Energy bounds for the spin-½ transverse-field Ising chain with bronze-mean bonds

An infinite chain has spins Sₙ of length ½ (ħ = 1). A bond of type A adds −SˣₙSˣₙ₊₁ to H, and one of type B adds −0.25 SˣₙSˣₙ₊₁. Each site adds −0.5 Sᶻₙ. The letters are those of the infinite word that A → AAAB, B → A generates. Bound the ground-state energy per site, e.

Bounds are rounded outwards (lower ones down, upper ones up). Gaps come from the printed bounds.

The word begins AAABAAABAAABAAAABAAABAAA. The letter counts transform by [[3, 1], [1, 0]], with leading eigenvalue (3 + √13)/2, so A and B have frequencies (1 + √13)/6 and (5 − √13)/6. Counting longer words in the substituted ones gives theirs likewise. Share each term equally among the windows of three spins that hold it. H is the sum of the windows' operators, so e is at least the mean of their lowest levels.

bonds | frequency | operator | lowest level
AA | (−2 + √13)/3 | −0.5 Sˣ₁Sˣ₂ − 0.5 Sˣ₂Sˣ₃ − (1/6) Sᶻ₁ − (1/6) Sᶻ₂ − (1/6) Sᶻ₃ | −0.33955
AB | (5 − √13)/6 | −0.5 Sˣ₁Sˣ₂ − 0.125 Sˣ₂Sˣ₃ − (1/6) Sᶻ₁ − (1/6) Sᶻ₂ − (1/6) Sᶻ₃ | −0.29514
BA | (5 − √13)/6 | −0.125 Sˣ₁Sˣ₂ − 0.5 Sˣ₂Sˣ₃ − (1/6) Sᶻ₁ − (1/6) Sᶻ₂ − (1/6) Sᶻ₃ | −0.29514

So e ≥ −0.3190.

On four spins equal shares give −0.3137. Shares may depend on the word, if they still add up along the chain. These optimized and rounded ones do better:

bonds | frequency | operator | lowest level
AAA | (−3 + √13)/2 | −0.26 Sˣ₁Sˣ₂ − 0.48 Sˣ₂Sˣ₃ − 0.26 Sˣ₃Sˣ₄ − 0.04 Sᶻ₁ − 0.2 Sᶻ₂ − 0.22 Sᶻ₃ − 0.04 Sᶻ₄ | −0.3267
AAB | (5 − √13)/6 | −0.26 Sˣ₁Sˣ₂ − 0.72 Sˣ₂Sˣ₃ − 0.13 Sˣ₃Sˣ₄ − 0.04 Sᶻ₁ − 0.24 Sᶻ₂ − 0.44 Sᶻ₃ | −0.4282
ABA | (5 − √13)/6 | −0.02 Sˣ₁Sˣ₂ − 0.02 Sˣ₃Sˣ₄ − 0.02 Sᶻ₂ − 0.02 Sᶻ₃ | −√5/100 ≈ −0.0224
BAA | (5 − √13)/6 | −0.12 Sˣ₁Sˣ₂ − 0.72 Sˣ₂Sˣ₃ − 0.26 Sˣ₃Sˣ₄ − 0.44 Sᶻ₂ − 0.26 Sᶻ₃ − 0.04 Sᶻ₄ | −0.4348

So e ≥ −0.3047.

From above, cut the chain into blocks in symmetrized ground states, so that cut bonds average to zero. For example, open blocks have ground energies −0.559 for A, −0.504 for B, −1.190 for AAA, −1.128 for AAB and −1.123 for ABA. Optimized cuts give e ≤ −0.277 for blocks of up to 2 spins, −0.2940 for 4, −0.2987 for 6, −0.2991 for 8, −0.2994 for 10, −0.2994 for 12 and −0.2996 for 14. With up to six, the main blocks are AAA (65% of the spins) and AAAA (35%). After 6 substitutions A and B become blocks of 1549 and 469 spins that tile the chain with the frequencies of A and B. On them, matrix-product states of bond dimension 16 have energies of at most −464.79 and −140.74, so the mean energy over the mean length gives e ≤ −0.30006.

In the optimized lower bounds below, each window may pass to the next any operator on their common spins, which can beat the shares printed above. A gap is the distance to −0.30006, as a fraction of |e| ≈ 0.30006.

spins | words | equal shares | gap | optimized | gap | time
3 | 3 | −0.3190 | 6.3% | −0.311 | 3.6% | 0.08 s
4 | 4 | −0.3137 | 4.5% | −0.3045 | 1.5% | 0.1 s
5 | 5 | −0.311 | 3.6% | −0.3017 | 0.55% | 0.2 s
6 | 6 | −0.30881 | 2.9% | −0.30075 | 0.23% | 1 s

Hence −0.30075 ≤ e ≤ −0.30006. The lower bound comes from the optimized windows of six spins in this table, by a separate certificate that is not printed.